Six strictly correlated electrons in a row of three model atoms

On a continuous line, the density ρ is a sum of normalized peaks, with weights 2 for exp(−2|x|), 0.9 for exp(−2|x − 4|) and 3.1 for exp(−3|x − 8|). Pairs at distance d repel with w = 1/d. V is the least mean repulsion of any plan, a joint distribution of the six positions with density ρ.

Bounds on the repulsion are rounded outwards (lower ones down, upper ones up). Gaps come from the printed numbers.

Let N(x) be the mean number to the left of x. For falling, convex w, Seidl's plan is optimal (Colombo, De Pascale and Di Marino): draw t uniformly from (0, 1), and put the electrons where N(x) = t, t + 1, t + 2, t + 3, t + 4 and t + 5. It keeps the count in every interval as steady as whole numbers allow. Here the electrons' territories meet at x = 0.00, 2.20, 7.09, 7.89 and 8.15.

To bound its energy, cut t into K equal slices. Since w is convex, a pair's mean repulsion in a slice is at least w at its mean distance (Jensen), and at most the chord of w there, drawn across all distances that the positions' ranges allow (w at the least, if they are unbounded). For K = 5, with the chords from unrounded positions:
t | ranges of the positions | mean positions | repulsion ≥ | ≤
0 to 0.2 | −∞ to −0.80, 0.00 to 0.11, 2.20 to 3.60, 7.09 to 7.45, 7.89 to 7.94, 8.15 to 8.22 | −1.305, 0.054, 3.154, 7.304, 7.914, 8.182 | 9.16 | 10.34
0.2 to 0.4 | −0.80 to −0.46, 0.11 to 0.26, 3.60 to 3.94, 7.45 to 7.62, 7.94 to 7.99, 8.22 to 8.32 | −0.612, 0.180, 3.789, 7.545, 7.966, 8.266 | 10.33 | 10.88
0.4 to 0.6 | −0.46 to −0.26, 0.26 to 0.46, 3.94 to 4.20, 7.62 to 7.74, 7.99 to 8.03, 8.32 to 8.45 | −0.350, 0.350, 4.064, 7.682, 8.011, 8.379 | 10.62 | 11.15
0.6 to 0.8 | −0.26 to −0.11, 0.46 to 0.80, 4.20 to 4.75, 7.74 to 7.82, 8.03 to 8.09, 8.45 to 8.68 | −0.180, 0.611, 4.428, 7.779, 8.059, 8.554 | 10.20 | 10.78
0.8 to 1 | −0.11 to 0.00, 0.80 to 2.20, 4.75 to 7.09, 7.82 to 7.89, 8.09 to 8.15, 8.68 to ∞ | −0.054, 1.245, 6.001, 7.853, 8.115, 9.016 | 9.06 | 11.59

Averaging over the slices, with the last upper bound standing for V in gap/V:
K | V ≥ | V ≤ | gap/V | time
1 | 8.9 | no bound | – | 0.02 s
2 | 9.5 | 16.3 | 68% | 0.02 s
5 | 9.874 | 10.948 | 11% | 0.05 s
20 | 9.998 | 10.085 | 0.87% | 0.2 s
100 | 10.0085 | 10.0146 | 0.061% | 0.8 s
500 | 10.00920 | 10.00978 | 0.0058% | 4 s

The dual certificate is the Kantorovich potential u, whose slope at x is the leftward force from the other electrons when one is at x. With u(−∞) = 0, uncertified and from unrounded positions:
x | ρ | N(x) | the others | u′ | u
−2 | 0.037 | 0.018 | 0.0, 2.5, 7.1, 7.9, 8.2 | 0.33 | 1.04
−1 | 0.27 | 0.135 | 0.1, 3.4, 7.4, 7.9, 8.2 | 0.96 | 1.60
0 | 2.0 | 1.000 | −4.4, 2.2, 7.1, 7.9, 8.1 | 0.21 | 3.17
1 | 0.27 | 1.866 | −0.1, 5.3, 7.8, 8.1, 8.8 | −0.76 | 1.82
2 | 0.053 | 1.990 | 0.0, 7.1, 7.9, 8.1, 9.7 | −0.14 | 1.45
3 | 0.13 | 2.058 | −1.4, 0.0, 7.2, 7.9, 8.2 | −0.03 | 1.36
4 | 0.90 | 2.450 | −0.4, 0.3, 7.7, 8.0, 8.3 | 0.07 | 1.38
5 | 0.12 | 2.839 | −0.1, 0.9, 7.8, 8.1, 8.8 | 0.20 | 1.50
6 | 0.028 | 2.896 | −0.1, 1.1, 7.9, 8.1, 8.9 | 0.57 | 1.85
7 | 0.23 | 2.976 | 0.0, 1.8, 7.9, 8.1, 9.4 | 2.19 | 2.99
8 | 4.7 | 4.450 | −0.4, 0.3, 4.0, 7.7, 8.3 | −0.10 | 10.17
9 | 0.23 | 5.923 | 0.0, 1.3, 6.6, 7.9, 8.1 | −2.27 | 2.81

Moving the peaks, with their shapes fixed (K = 200):
centres | V ≥ | V ≤
0, 2, 4 | 12.2088 | 12.2111
0, 3, 6 | 10.7067 | 10.7090
0, 6, 12 | 9.3469 | 9.3494
0, 8, 16 | 9.0247 | 9.0274